Young-diagram inequalities for an SU(4) strip with two sites and two triangles per cell

For each n ∈ ℤ, the sites aₙ and bₙ have four states (colours), P swaps two sites, and

H = Σₙ [P(aₙ, bₙ) + P(aₙ, aₙ₊₁) + P(aₙ, bₙ₊₁) + P(bₙ, aₙ₊₁)].

Bound the ground-state energy per cell, e, in exact rationals.

Bounds are rounded outwards (lower ones down, upper ones up), but values after ≈ are rounded to the nearest. The gap and percentages come from the printed bounds.

Averaged over n, let x = ⟨P(aₙ, bₙ)⟩, y = ⟨P(aₙ, aₙ₊₁)⟩ and z = ⟨P(aₙ, bₙ₊₁) + P(bₙ, aₙ₊₁)⟩/2, so that e = x + y + 2z. A block here is two groups of sites, with one coupling inside each and one between them. The sum P(A) of all swaps in a group equals Σ(column − row) over the boxes of its Young diagram, which has at most four rows and is written by row lengths. The swaps across are P(A; B) = P(A ∪ B) − P(A) − P(B), and α⊗β → γ gives the diagrams of A, B and A ∪ B. A block's lowest level, averaged over its images under the lattice's symmetries, is a linear inequality on the means, and a linear program combines these.

Single bonds give x ≥ −1, y ≥ −1 and z ≥ −1, so e ≥ −1 − 1 − 2 = −4. Such blocks of three or four gain nothing in x, y and z alone.

Blocks of five sites:
- P(b₁, b₂, a₃, b₃; a₂) is least for [211]⊗[1] → [2111], at −5 + 2 = −3, so x + y + 2z ≥ −3 (the last optimum had −4).
Then e = (x + y + 2z) ≥ −3. An optimal point is x = −3/4, y = −3/4, z = −3/4.

Blocks of up to six sites:
- 2P(a₁, a₂; b₁) − P(a₁, a₂) is least for [11]⊗[1] → [111], at 2(−3 + 1) − (−1) = −3, tied with [2]⊗[1] → [21], so 2x − y + 2z ≥ −3.
- P(a₁, b₁, b₂, a₃, b₃; a₂) is least for [221]⊗[1] → [2211], at −5 + 2 = −3, tied with [311]⊗[1] → [3111], so x + 2y + 2z ≥ −3 (was −15/4).
Then e = (1/5)(2x − y + 2z) + (3/5)(x + 2y + 2z) + (2/5)z ≥ −3/5 − 9/5 − 2/5 = −14/5 = −2.8. An optimal point is x = −3/5, y = −1/5, z = −1.

Bring in the uncoupled p = ⟨P(aₙ, aₙ₊₂)⟩, which must cancel in the end:
- P(a₁, b₂, b₃, a₄; a₂, a₃) is least for [211]⊗[2] → [2211], at −5 + 2 − 1 = −4, tied with [22]⊗[11] → [2211], [22]⊗[2] → [222] and [31]⊗[11] → [3111], so x + y + z + p ≥ −2.
- 3P(a₁, a₂, a₃; b₂) − P(a₁, a₂, a₃) is least for [111]⊗[1] → [1111], at 3(−6 + 3) − (−3) = −6, tied with [21]⊗[1] → [211] and [3]⊗[1] → [31], so 3x − 2y + 6z − p ≥ −6.
- 2P(a₁, a₃; b₂) − P(a₁, a₃) is least for [11]⊗[1] → [111], at 2(−3 + 1) − (−1) = −3, tied with [2]⊗[1] → [21], so 4z − p ≥ −3.
Then e = (15/28)(x + 2y + 2z) + (1/7)(x + y + z + p) + (3/28)(3x − 2y + 6z − p) + (1/28)(4z − p) ≥ −45/28 − 2/7 − 9/14 − 3/28 = −37/14 ≈ −2.6429. An optimal point is x = −5/7, y = −5/14, z = −11/14, p = −1/7.

Bring in the uncoupled q = ⟨P(bₙ, bₙ₊₁)⟩ and r = ⟨P(bₙ, bₙ₊₂)⟩, which must cancel in the end:
- 3P(b₁, b₂, b₃; a₂) − P(b₁, b₂, b₃) is least for [111]⊗[1] → [1111], at 3(−6 + 3) − (−3) = −6, tied with [21]⊗[1] → [211] and [3]⊗[1] → [31], so 3x + 6z − 2q − r ≥ −6.
- P(b₁, a₂, a₃, b₄; b₂, b₃) is least for [211]⊗[2] → [2211], at −5 + 2 − 1 = −4, tied with [22]⊗[11] → [2211], [22]⊗[2] → [222] and [31]⊗[11] → [3111], so x + z + q + r ≥ −2.
- P(a₁, b₁, a₃, b₃; a₂, b₂) is least for [211]⊗[2] → [2211], at −5 + 2 − 1 = −4, tied with [22]⊗[11] → [2211], [22]⊗[2] → [222] and [31]⊗[11] → [3111], so y + 2z + q ≥ −2.
Then e = (1/2)(x + 2y + 2z) + (1/16)(x + y + z + p) + (1/16)(3x − 2y + 6z − p) + (1/16)(3x + 6z − 2q − r) + (1/16)(x + z + q + r) + (1/16)(y + 2z + q) ≥ −3/2 − 1/8 − 3/8 − 3/8 − 1/8 − 1/8 = −21/8 = −2.625. An optimal point is x = −1, y = −3/8, z = −5/8, p = 0, q = −3/8, r = 0.

All two-group blocks of up to six among seven consecutive sites (ordered a₁, b₁, a₂, …), with 10 unknowns, stay at −21/8. The uncoupled p, q and r were picked with hindsight, by trying subsets of the means in this program's certificate.

From above, take products of antisymmetrized blocks. A swap is −1 inside one, and between blocks its mean is the chance of equal colours. Periods of 1, 2, 3 and 4 cells were searched.
- Single sites, repeated every two cells: give colour 1 to a₁, colour 2 to b₁, b₂ and colour 3 to a₂. Then x = 0, y = 0 and z = 0, so e ≤ 0.
- Pairs, repeated every two cells: antisymmetrize a₁b₁ in colours {1, 2} and a₂b₂ in colours {3, 4}. Then x = −1, y = 0 and z = 0, so e ≤ −1.
- Up to four sites, repeated every two cells: antisymmetrize a₁b₁a₂b₂ in a singlet. Then x = −1, y = (−1 + 1/4)/2 = −3/8 and z = (−2×1 + 2×1/4)/4 = −3/8, so e ≤ −17/8 = −2.125.

Numerically, weighted clusters of 8 sites certify e ≥ −2.518 (6 s), and a matrix-product state of bond dimension 32 certifies e ≤ −2.316 (6 s). The gap between the rational bounds −21/8 and −17/8 is 0.500, about 15% of the best upper bound's depth below the infinite-temperature energy of 1.

The matrix-product state has x = −0.924, y = −0.434, z = −0.479, p = 0.382, q = −0.181 and r = 0.173 (uncertified).

With coupling J on the z bonds, e = x + y + 2Jz. Keep to coupled pairs. Other blocks then matter too:
- 2P(b₁, a₂; a₁) − P(b₁, a₂) is least for [11]⊗[1] → [111], at 2(−3 + 1) − (−1) = −3, tied with [2]⊗[1] → [21], so 2x + 2y − z ≥ −3.

J | optimal x, y, z | e ≥
0 to 1/2 | −1, −2/3, −1/3 | −5/3 − (2/3)J
1/2 to 4/5 | −1, −1/3, −2/3 | −4/3 − (4/3)J
4/5 to 4 | −3/5, −1/5, −1 | −4/5 − 2J